Magnetization steps of spins 1 on a Möbius ladder with 6 rungs

All 12 sites have spin s = 1. H = Σ J Sᵢ·Sⱼ over 18 bonds:
J = 3 on 1–2, 1–12, 2–3, 3–4, 4–5, 5–6, 6–7, 7–8, 8–9, 9–10, 10–11, 11–12
J = 2 on 1–7, 2–8, 3–9, 4–10, 5–11, 6–12
Bound the lowest energy E(S) of each total spin. With M the total Sᶻ, which M are provably the ground state's in H − hM?

Bounds on E(S) are rounded outwards (lower ones down, upper ones up), and the largest ε is rounded up. Gaps, steps and percentages come from the printed numbers.

The polarized state has E(12) = 12×3 + 6×2 = 48. A magnon Σ uᵢS⁻ᵢ lowers this by ε if εuᵢ = Σⱼ J sⱼ(uᵢ − uⱼ). Here Σⱼ J sⱼ is 8 on every site, which leads to ε(ε − 3)²(ε − 9)²(ε − 10)²(ε − 12)(ε² − 20ε + 73)² = 0. The largest ε is the top root of ε² − 20ε + 73, just under 15.1962 (2-fold). With each spin split into 2s spins 1/2, magnons are bosons whose hard cores and SᶻSᶻ repulsion (J > 0) only raise the energy, so E(12 − k) ≥ 48 − 15.1962k, and ε is the saturation field.

For S = 3, split H − 2M into solvable pieces and their symmetry images, whose minima add up to a lower bound. S(A) sums the spins on the sites A, and a ⊗ b → c gives the sizes of two spins and of their sum. M′ is a piece's own M:
  S₁·S₂ − M′ is least at 1 ⊗ 1 → 0: −2 − 1×0 = −2 [12 images]
  S₁·S(2,7,12) is least at 1 ⊗ 3 → 2: −4 [12 images]
Bonds in several pieces get their full J: 3×1 = 3 on 1–2; 2×1 = 2 on 1–7 (and bonds equivalent by symmetry). The pieces' fields total 2×1 = 2 on every site. The sum is −12×2 − 12×4 = −72, so at M = S, E(S) ≥ −72 + 2S.

A moment bound minimizes ⟨H⟩ requiring only ⟨O†O⟩ ≥ 0 for spin polynomials O of a given degree (at degree 3, scalars and vectors on connected sites), and that S² acts as S(S+1) in the moments used. From degree 2 it also uses two facts about a sector's lowest state: ⟨[H, Sᵢ·Sⱼ×Sₖ]⟩ = 0, and ⟨[O, [H, O]]⟩ ≥ 0 for O = Σ c Sᵢ·Sⱼ. At S = 3 the sizes are 6 (<0.1 s), 126 (0.1 s) and 532 (0.6 s) moments. Certified bounds on E(S), with the pieces retuned for each S:
S | multiplets | magnons ≥ | pieces ≥ | degree 1 ≥ | degree 2 ≥ | degree 3 ≥ | trial ≤
11 | 11 | 32.803 | 32.000 | −2.775 | 31.759 | 32.692 | 32.804
10 | 66 | 17.607 | 16.000 | −16.705 | 16.838 | 17.768 | 18.545
9 | 274 | 2.411 | 0.000 | −29.369 | 3.224 | 4.266 | 5.411
8 | 869 | −12.785 | −14.000 | −40.766 | −9.075 | −7.975 | −6.549
7 | 2211 | −27.981 | −28.000 | −50.897 | −20.051 | −18.949 | −17.298
6 | 4642 | −43.178 | −42.000 | −59.761 | −29.701 | −28.633 | −26.831
5 | 8162 | −58.374 | −50.000 | −67.359 | −38.013 | −36.998 | −35.091
4 | 12,078 | −73.570 | −58.000 | −73.691 | −44.970 | −44.007 | −42.102
3 | 14,938 | −88.766 | −66.000 | −78.756 | −50.534 | −49.608 | −47.841
2 | 15,026 | −103.962 | −66.000 | −82.555 | −54.630 | −53.742 | −52.303
1 | 11,298 | −119.159 | −66.000 | −85.088 | −57.275 | −56.421 | −55.493
0 | 4213 | −134.355 | −66.000 | −86.354 | −58.566 | −57.683 | −57.449

Relative to the spectrum's width, about 48 + 57.449 = 105.449, the worst gaps to the trial energies are 73% for magnons (at S = 0), 17% for pieces (at S = 3), 34% for degree 1 (at S = 11), 2.8% for degree 2 (at S = 5) and 1.8% for degree 3 (at S = 5).

M = S is lowest wherever its trial energy − hS is below the lower bound − hS′ of every other spin S′. That proves these steps below saturation:
  M = 0 between h = 0 and −56.421 + 57.449 = 1.028
  M = 11 between h = 32.804 − 17.768 = 15.036 and 48 − 32.804 = 15.196
The widest of these, at M = 0, spans 6.8% of the saturation field. The table leaves M = 1, 2, 3, 4, 5, 6, 7, 8, 9 and 10 undecided.